The order of the levels of a Woods–Saxon model of the neutrons in ⁸²Se

In the continuum in three dimensions, H = −21∇² + V(r), in MeV and fm, with V(r) = −45/(1 + e^(1.5(r − 5.5))). The spin–orbit term −0.7(ℓ·s)V′/r is added. The parameters are round model values. A level's label starts with its number of radial nodes plus one. In what order do the bound levels come, as 48 spin-½ particles fill them, and how short a proof does each step have?

Bounds are rounded outwards (lower ones down, upper ones up), and each staircase's heights away from the curve that it bounds, sometimes with an extra margin. Gaps between levels come from the printed numbers.

At a fixed energy ε, the reduced radial function obeys w″ = Qw, with Q = ℓ(ℓ + 1)/r² + (U − ε)/21 and U the whole potential. By Sturm's theorem its zeros count the sector's levels below ε, and raising Q can only remove zeros. So a staircase above Q can prove that one level is below ε, and a staircase below Q that the next is above. The table lists consecutive levels from a validated integration, leaving out the deepest, with the running number of states. It then gives the gap to the next level, between the middles of their intervals and relative to the lower one's binding energy, a separating ε, and the fewest steps found for the two staircases, with at most 60 each and round radii.

level | E between | states | gap | ε | steps
1d3/2 | −20.917 and −20.916 | 18 | 2.8% | – | none found
2s1/2 | −20.334 and −20.333 | 20 | 23% | −18 | 7 + 9
1f7/2 | −15.58 and −15.57 | 28 | 25% | −14 | 19 + 18
2p3/2 | −11.630 and −11.629 | 32 | 4.2% | – | none found
1f5/2 | −11.142 and −11.141 | 38 | 10% | – | none found
2p1/2 | −10.03 and −10.02 | 40 | 28% | −8.1 | 25 + 30
1g9/2 | −7.237 and −7.236 | 50 | 52% | −6.1 | 26 + 16
2d5/2 | −3.478 and −3.477 | 56 | 33% | – | none found
3s1/2 | −2.321 and −2.320 | 58 | 53% | – | none found
2d3/2 | −1.092 and −1.091 | 62 | – | – | –
In this model the 48 particles leave two places free in 1g9/2.

Two of these pairs of staircases are written out below. On a step of height ±k², let a be k times its length. Then y = w′/w becomes k(y + k tanh a)/(k + y tanh a) for +k², and k(y − k tan a)/(k + y tan a) for −k². w starts at zero, and the last step adds a zero if it's entered with y < −k. A wall is an infinitely high step, which starts w at zero or ends the count. Each row gives the radius where a step ends, its height (proved in interval arithmetic), a, the new y and the zeros so far. The proof itself uses unrounded a and y.

For 2s1/2 < −18, ℓ = 0 and ℓ·s = 0, and a staircase above Q must give at least two zeros:
r | height | a | y | zeros
2.55 | −1.26 | 2.862 | −3.915 | 0
4.1 | −1.05 | 1.588 | 0.2491 | 1
4.6 | −0.84 | 0.4583 | −0.1790 | 1
5 | −0.59 | 0.3072 | −0.4564 | 1
5.5 | −0.21 | 0.2291 | −0.7337 | 1
6.1 | 0.24 | 0.2939 | −1.038 | 1
∞ | 0.86 | – | k ≈ 0.9274 | 2

For 1f7/2 > −18, ℓ = 3 and ℓ·s = 3/2, and a staircase below Q must give no zeros:
r | height | a | y | zeros
2.15 | 1.314 | 2.465 | 1.163 | 0
2.75 | 0.315 | 0.3367 | 0.8043 | 0
3.2 | −0.08 | 0.1273 | 0.5631 | 0
3.6 | −0.292 | 0.2161 | 0.3617 | 0
5.1 | −0.429 | 0.9825 | −0.3392 | 0
5.5 | −0.217 | 0.1863 | −0.4950 | 0
6 | 0.028 | 0.08367 | −0.6388 | 0
7 | 0.38 | 0.6164 | −0.6967 | 0
∞ | 0.856 | – | k ≈ 0.9252 | 0

For 1f7/2 < −14, ℓ = 3 and ℓ·s = 3/2, and a staircase above Q must give at least one zero:
r | height | a | y | zeros
1.3 | wall | – | ∞ | 0
1.9 | 5.624 | 1.423 | 2.664 | 0
2.3 | 1.85 | 0.5441 | 1.693 | 0
2.6 | 0.798 | 0.2680 | 1.288 | 0
2.85 | 0.31 | 0.1392 | 1.034 | 0
3.1 | 0.02 | 0.03536 | 0.8258 | 0
3.3 | −0.198 | 0.08899 | 0.6744 | 0
3.5 | −0.333 | 0.1154 | 0.5350 | 0
3.7 | −0.438 | 0.1324 | 0.4035 | 0
4 | −0.518 | 0.2159 | 0.2187 | 0
4.6 | −0.587 | 0.4597 | −0.1407 | 0
4.9 | −0.498 | 0.2117 | −0.3055 | 0
5.1 | −0.406 | 0.1274 | −0.4124 | 0
5.3 | −0.292 | 0.1081 | −0.5136 | 0
5.5 | −0.161 | 0.08025 | −0.6085 | 0
5.8 | 0.051 | 0.06775 | −0.7255 | 0
6.1 | 0.257 | 0.1521 | −0.8277 | 0
6.6 | 0.528 | 0.3633 | −0.9525 | 0
∞ | 0.805 | – | k ≈ 0.8972 | 1

For 2p3/2 > −14, ℓ = 1 and ℓ·s = 1/2, and a staircase below Q must give at most one zero:
r | height | a | y | zeros
0.6 | 4.07 | 1.210 | 2.411 | 0
0.9 | 0.99 | 0.2985 | 1.585 | 0
1.15 | 0.03 | 0.04330 | 1.141 | 0
1.4 | −0.46 | 0.1696 | 0.7957 | 0
1.7 | −0.78 | 0.2650 | 0.4468 | 0
2 | −0.97 | 0.2955 | 0.1292 | 0
2.35 | −1.1 | 0.3671 | −0.2617 | 0
4.3 | −1.23 | 2.163 | 1.027 | 1
4.7 | −1.1 | 0.4195 | 0.3895 | 1
5 | −0.94 | 0.2909 | 0.08864 | 1
5.2 | −0.76 | 0.1744 | −0.06378 | 1
5.4 | −0.62 | 0.1575 | −0.1913 | 1
5.6 | −0.47 | 0.1371 | −0.2973 | 1
5.9 | −0.32 | 0.1697 | −0.4333 | 1
6.2 | −0.08 | 0.08485 | −0.5258 | 1
6.6 | 0.12 | 0.1386 | −0.6045 | 1
7.5 | 0.34 | 0.5248 | −0.6463 | 1
∞ | 0.59 | – | k ≈ 0.7681 | 1